Sum-rule bounds on the π polarizability of 1,4-dihydropyrrolo[3,2-b]pyrrole

1,4-Dihydropyrrolo[3,2-b]pyrrole, C₆H₆N₂, has the SMILES c1cc2[nH]ccc2[nH]1, whose order numbers its heavy atoms. It is held planar, with these (y, z) in Å and their images under (y, z) → (−y, −z): C1 (−0.04, −2.13), C2 (1.12, −1.38), C3 (0.70, −0.02), N4 (1.14, 1.29). Hydrogens lie on the outer bisectors, with C–H = 1.09 Å and N–H = 1.01 Å. Ĥ is the Coulomb Hamiltonian of 10 π electrons (46 more are frozen) in 8 orbitals: π₁² π₂² π₃² π₄² π₅² of Hartree–Fock (RHF) in cc-pVDZ, and the 3 virtual π combinations closest to the STO-3G space. Its rounded integrals define a finite-basis problem, not the continuum one. Energies are in Eh, with totals counted from E(RHF) = −339.580 Eh. The Fock levels are π₁ −0.586 (20% each on N4 and N8), π₂ −0.509 (34% each on N4 and N8), π₃ −0.366 (26% each on C2 and C6), π₄ −0.299 (24% each on N4 and N8), π₅ −0.250 (25% each on C1 and C5), π₆ 0.263 (26% each on C1 and C5), π₇ 0.365 (20% each on C2 and C6) and π₈ 0.408 (33% each on C3 and C7). Percentages are uncertified weights of orbitals on atoms and, below, of vectors in excitations i → a of the RHF determinant (only the largest are listed).

ψ is the lowest of 600 ¹Ag states (in C₂h). An excited state n, at ω above it, has strength s = |⟨n|Z|ψ⟩|², where Z sums the electrons' coordinates. Bound α_zz = 2Σs/ω, and likewise α_yy, in atomic units, from the sums m_k = Σsωᵏ, which are expectation values in ψ, and a sharp floor under ω. Bounds are rounded outwards. Widths are taken from the printed bounds; other table entries, intermediate steps and diagnostics use unrounded values.

Z takes ψ into 576 excited ¹Bu states, as 62% π₅ → π₆ and 28% π₄ → π₈. The lowest (57% π₄ → π₆) has ω ≥ Δ = 0.301. Both ψ and Δ come from an untimed diagonalization, and are then verified. The sums are m₀ = 6.24550, m₁ = 2.60591, m₂ = 1.13621 and m₃ = 0.530193. Putting every ω at Δ gives Unsöld's α_zz ≤ 2m₀/Δ = 12.491/0.301 ≈ 41.5. The mean is a₁ = m₁/m₀ = 0.41725, so by convexity α_zz ≥ 12.491/0.41725 ≈ 29.9. With the variance b₁² = m₂/m₀ − a₁² ≈ 0.00783, the worst case is a 2×2 matrix with elements a₁, b₁ and a* that has one level at Δ. That needs a* = 0.301 + 0.00783/(0.41725 − 0.301) ≈ 0.3684, so α_zz ≤ 12.491/(0.41725 − 0.00783/0.3684) ≈ 31.6. From m₃ the true element is a₂ ≈ 0.7301, and 12.491/(0.41725 − 0.00783/0.7301) ≈ 30.72 is a lower bound again. In general the sums through m_2k fix k Lanczos steps, and α_zz = 2m₀/(a₁ − b₁²/(a₂ − b₂²/…)). As the derivatives of 1/ω alternate in sign, this is too low when cut off after a_k (Gauss), and too high when closed by the a* that puts a pole at Δ (Radau):
k | a_k | b_k | a* | α_zz ≥ | ≤ | width/middle
1 | 0.4172 | 0.08849 | 0.3684 | 29.9 | 31.6 | 5.5%
2 | 0.7301 | 0.3511 | 0.6418 | 30.72 | 31.02 | 0.97%
3 | 1.001 | 0.3997 | 0.7458 | 30.891 | 30.950 | 0.19%
4 | 1.249 | 0.4297 | 0.6681 | 30.922 | 30.933 | 0.036%
5 | 1.595 | 0.5602 | 0.6395 | 30.9259 | 30.9279 | 0.0065%

The 5 steps take 1 ms. At k = 2, Gauss puts the rounded strengths 5.841 at 0.394 and 0.405 at 0.753, and Radau 1.370 at 0.301, 4.805 at 0.441 and 0.070 at 1.047. The uncertified spectrum's main lines are 2.61 at 0.343 (81% π₅ → π₆), 0.0796 at 0.436 (46% π₅ → π₈) and 3.31 at 0.456 (76% π₄ → π₈). Radau's pole at Δ gives 29% of its bound, but the real level only 0.64% of α_zz. The upper side has 32% of the unrounded slack. The oscillator strengths sum to 2m₁ = 5.21, against 10 active electrons.

Y takes ψ into 576 excited ¹Bu states, as 40% π₄ → π₆, 26% π₃ → π₇ and 22% π₅ → π₈. The lowest (57% π₄ → π₆) has ω ≥ Δ = 0.301. Here m₀ = 5.320, so α_yy ≤ 10.64/0.301 ≈ 35.4, and then:
k | a_k | b_k | a* | α_yy ≥ | ≤ | width/middle
1 | 0.4688 | 0.09763 | 0.3578 | 22.6 | 24.1 | 6.4%
2 | 0.6592 | 0.3106 | 0.6212 | 23.41 | 23.65 | 1.0%
3 | 0.9013 | 0.4003 | 0.8728 | 23.560 | 23.608 | 0.20%

By each table's last row, the difference α_zz − α_yy lies in [7.3179, 7.3679], and its sign is settled at k = 1. At a frequency ν < 0.301, 2/ω becomes 1/(ω − ν) + 1/(ω + ν). At k = 5, the ν² coefficient of α_zz lies in [204.63, 204.99], and α_zz(ν) in:
ν | k = 1 | k = 2 | k = 5
0.09 | [31.3, 33.7] | [32.37, 32.86] | [32.6861, 32.6923]
0.18 | [36.7, 42.7] | [38.6, 40.5] | [39.609, 39.674]
0.27 | [51.5, 101.6] | [57.1, 81.6] | [64.2, 67.9]